The 5gγ level of CH⁶⁺ at R = 1.5 bohr

An electron in ℝ³ has H = −½Δ − 6/r_A − 1/r_B in atomic units, with A and B fixed 1.5 apart. In ξ = (r_A+r_B)/1.5 and η = (r_B−r_A)/1.5, 5gγ has axial angular momentum m = 4, no node in ξ and no node in η. We enclose the 5gγ eigenvalue E.

Bounds are rounded outwards (lower ones down, upper ones up). Gaps and percentages come from the printed numbers, unless stated otherwise.

At R = 0 the level is the 5g state of charge 7, at −49/50. At large R, 5gγ becomes A's n = 5 parabolic state with n₁ = 0, n₂ = 0, at −18/25. The united-atom series −49/50 + (196/20625)R² estimates −0.9586, without proof.

With E = −(8/9)p², 2r_Ar_B(H−E) splits into
X = −∂(ξ²−1)∂ + 16/(ξ²−1) + p²(ξ²−1) − 10.5ξ on ξ > 1 and Y = −∂(1−η²)∂ + 16/(1−η²) + p²(1−η²) − 7.5η on |η| < 1.
Let α be X's lowest eigenvalue, and β Y's lowest. Both grow with p, and they cancel at the p of 5gγ. So any p and λ with α ≥ λ ≥ −β prove E ≥ −(8/9)p², and the reverse inequalities prove the reverse.

For a lower bound take p = 1.045 and λ = −20.4, and put ν = 10.5/2p = 1050/209 and x = 2.09(ξ−1). Expand in Laguerre functions, f = x² e^(−x/2) Σ cₖLₖ⁽⁴⁾(x), whose squared norms go as the binomials C(k+4,4). X is the diagonal 4.18(k+5/2) − ν(ν−1) − 10.5, plus D†D with D = x d/dx + x/2 − 841/209, minus 16.72/(x+4.18). D†D is a sum of squares that link neighbouring k. The last term is −4 plus more squares, since f²x/(x+4.18) is the minimum of (f−d)² + xd²/4.18 over a second series d with coefficients dₖ. Dropping the squares that reach k ≥ 3 can only lower X + 20.4. It leaves a diagonal tail ≥ 8.67 and this form, exact in the proof and rounded here:
−3.866c₀² + 1.571c₁² + 67.41c₂² + (2.024c₀ + 5c₁)² + 5(1.024c₁ + 6c₂)² + 4(c₀ − d₀)² + 20(c₁ − d₁)² + 60(c₂ − d₂)² + 4.785(d₀ − d₁)² + 28.71(d₁ − d₂)².
Gaussian elimination, here and below on the exact form, gives the pivots 8.78 (d₀), 2.41 (c₀), 48.9 (d₁), 6.90 (c₁), 66.0 (d₂), 155 (c₂). Each negative one counts an eigenvalue under λ, and with no negative pivot, α ≥ −20.4.

On series Σ (2l+1)uₗPₗ⁽⁴⁾(η) of associated Legendre functions, Y − 20.4 has the form Σ C(l+4,8)[(2l+1)(l²+l−27.9)uₗ² + 7.5(l+5)(uₗ−uₗ₊₁)² + 1.092025(l+5)(l+6)(uₗ−uₗ₊₂)²/(2l+3)]. Dropping the squares that reach l ≥ 8 leaves a tail ≥ 44.1 and this symmetric 4×4 band matrix:
l | diagonal | to l+1 | to l+2 | pivot
4 | 5.335 | −67.5 | −8.935 | 5.33
5 | 1034 | −675 | −83.16 | 179
6 | 12645 | −3713 | – | 9170
7 | 73343 | – | – | 71491
With no negative pivot, β ≥ 20.4 and E ≥ −(8/9)(1.045)² ≥ −0.971.

For an upper bound keep every square, but set the coefficients with k ≥ 3 or l ≥ 8 to zero, which can only raise α and β. At p = 1.035, λ = −20.5 and ν = 350/69, X + 20.5 gives
−4.307c₀² − 0.8371c₁² + 59.59c₂² + (2.072c₀ + 5c₁)² + 5(1.072c₁ + 6c₂)² + 15(0.07246c₂)² + 4(c₀ − d₀)² + 20(c₁ − d₁)² + 60(c₂ − d₂)² + 4.831(d₀ − d₁)² + 28.99(d₁ − d₂)² + 101.4d₂²,
which is about −2.3 at (d₀, c₀, d₁, c₁, d₂, c₂) = (5, 13, −1, −3, 0, 0), so α < −20.5. Y − 20.5 gives Σ C(l+4,8)[(2l+1)(l²+l−28)uₗ² + 7.5(l+5)(uₗ−uₗ₊₁)² + 1.071225(l+5)(l+6)(uₗ−uₗ₊₂)²/(2l+3)], which is about −12 at (u₄, u₅, u₆, u₇) = (13, 1, 0, 0). So β < 20.5 and E < −0.952.

Keeping N Laguerre and L Legendre terms, and tuning p, gives these bounds on E. The spreads are the distances between the two bounds on α, and on β, at the true p.
N | L | α spread | β spread | lower | upper | gap/(−E) | time
0 | 0 | – | – | −1.60 | none | – | 8 ms
2 | 2 | 0.4 | 2 | −1.038 | −0.955 | 8.6% | 10 ms
3 | 4 | 3×10⁻⁵ | 0.001 | −0.961350 | −0.961310 | 0.0042% | 10 ms
3 | 6 | 3×10⁻⁵ | 9×10⁻⁸ | −0.96131174 | −0.96131075 | 0.00010% | 10 ms
4 | 6 | 4×10⁻⁷ | 9×10⁻⁸ | −0.961311154 | −0.961311134 | 2.1×10⁻⁶% | 7 ms
The first row, with no squares, solves 10p + 5.25/p − 27.5625/p² = 2. With long cuts but one whole group of squares omitted, the bound is −1.31 without 7.5(1−η) (36% too low), −1.061 without the differences of the dₖ (10% too low), −1.035 without D†D (7.7% too low) and −1.002 without p²(1−η²) (4.2% too low). The estimate −0.9586 was 0.28% too high.

Uncertified, the eigenfunctions of X and Y for 5gγ have ⟨ξ⟩ = 4.635, ⟨ξ²⟩ = 23.48, ⟨η⟩ = 0.136 and ⟨η²⟩ = 0.106. So ⟨1/r_A⟩ = (4/3)(4.635 + 0.136)/(23.48 − 0.106) = 0.272, ⟨1/r_B⟩ = (4/3)(4.635 − 0.136)/(23.48 − 0.106) = 0.257. Their unrounded values give ⟨−½Δ⟩ = 0.928 and, by the virial theorem, dE/dR = 0.022.

Changing the number of η nodes from 0, cuts that reach a gap of 0.01% before rounding give:
level | ξ, η nodes | p | N | L | E
5gγ | 0, 0 | 1.0 | 3 | 4 | [−0.96135, −0.96131]
6hγ | 0, 1 | 0.87 | 4 | 5 | [−0.67764, −0.67762]
7iγ | 0, 2 | 0.75 | 5 | 6 | [−0.49972, −0.49970]
8kγ | 0, 3 | 0.66 | 6 | 7 | [−0.38292, −0.38291]
9lγ | 0, 4 | 0.58 | 6 | 8 | [−0.30260, −0.30258]